A strict-correlation bound on the ground state of two electrons hopping on 8 sites of a triangular lattice

A finite lattice model has two spin-polarized electrons, at most one per site. Along two unit vectors at 60°, the sites are A (2,0), B (3,0), C (0,1), D (1,1), E (2,1), F (0,2), G (1,2), H (2,2):

     A B
  C D E
   F G H

The Coulomb pair energy 100/r is rounded to w = 100, 58, 50, 38 at squared distances r² = 1, 3, 4, 7. A trap 30r² around D gives the rounded site energies v = A 30, B 90, C 30, D 0, E 30, F 30, G 30, H 90. With n_i counting the particles on site i, the Hamiltonian is Ĥ = T + Σ v_i n_i + W, where W is the total repulsion and T hops with amplitude −t = −15 along the bonds AB, AD, AE, BE, CD, CF, DE, DF, DG, EG, EH, FG, GH. E₀ is its lowest eigenvalue.

Bounds are rounded outwards (lower ones down, upper ones up). Gaps come from the printed numbers.

The pair energies are
    B  C   D   E   F   G   H
A 100 58 100 100  50  58  50
B     38  58 100  38  50  58
C        100  50 100  58  38
D            100 100 100  58
E                 58 100 100
F                    100  50
G                        100

Upper bounds. Without hopping, a best configuration (list of occupied sites) is AF, with repulsion 50 and site energy 60, so E₀ ≤ 110. A trial vector from diagonalizing 28 states gives E₀ ≤ 50.49, with ⟨n⟩ = A 0.34, B 0.07, C 0.40, D 0.25, E 0.41, F 0.39, G 0.12, H 0.03 (rounding makes them total 2.01). Gaps are relative to the 59.51 that hopping gains.

Lower bounds. For any potential u, Ĥ = (T + Σ (v_i + u_i) n_i) + (W − Σ u_i n_i). The first part describes free fermions, and is at least the sum of its lowest filled levels, which are rounded down here. The second is classical, and is at least its minimum over the 28 configurations.
1. Take u = 0. The filled levels sum to −32.63 + 11.20 = −21.43. The classical minimum is 38, at BC (tied with BF and CH). So E₀ ≥ 16.57 (gap 57%).
2. Take u = −v, which leaves bare hopping. The filled levels sum to −54.12 − 24.28 = −78.40. The classical minimum is 50 + 60 = 110, at AF (tied with CE). So E₀ ≥ 31.60 (gap 32%).
3. Take the mean field of the trial occupations, Σ_{j≠i} w_ij ⟨n_j⟩, rounded and shifted: u = (9, 12, 0, 57, 9, 7, 39, 8). The filled levels sum to −4.60 + 17.60 = 13.00. The classical minimum is 58 − 69 = −11, at BD. So E₀ ≥ 2.00 (gap 81%).
4. Maximize over u, which is Kohn–Sham theory with the strictly correlated functional, and round: u = (28, 0, 28, 70, 34, 34, 42, 0). The filled levels sum to 13.52 + 40.92 = 54.44. The classical minimum is 50 − 62 = −12, at AF (tied with AG, BD, CE, CG, DG and DH). So E₀ ≥ 42.44 (gap 14%).

Before u is rounded, mixtures of the free ground states and of the classical minima share one density, A 0.35, B 0.09, C 0.39, D 0.26, E 0.37, F 0.35, G 0.15, H 0.04 (uncertified). The determinant of the filled levels is itself a trial state, with energy at most 51.9. The gap of 8.05 has two sources: the trial vector lies 1.10 above step 4's sum of levels and 6.95 above its classical minimum. Eight of the vector's likeliest configurations are
configuration | repulsion W | Σu | W − Σu above its minimum | probability
CE | 50 | 62 | 0 | 0.173
EF | 58 | 68 | 2 | 0.153
AF | 50 | 62 | 0 | 0.143
AC | 58 | 56 | 14 | 0.097
DE | 100 | 104 | 8 | 0.070
AD | 100 | 98 | 14 | 0.062
CD | 100 | 98 | 14 | 0.048
CG | 58 | 70 | 0 | 0.043

Changing the hopping, with u optimized anew and each gap relative to that hopping's gain:
t | E₀ ≥, with u = 0 | E₀ ≥, best u | E₀ ≤ | gap
2 | 64.3 | 104.04 | 107.03 | 101%
5 | 57.4 | 91.24 | 96.45 | 38%
15 | 16.5 | 42.44 | 50.49 | 14%
20 | −7.2 | 17.21 | 25.80 | 10%
50 | −158.1 | −137.56 | −127.38 | 4.3%
200 | −937.8 | −920.10 | −908.55 | 1.1%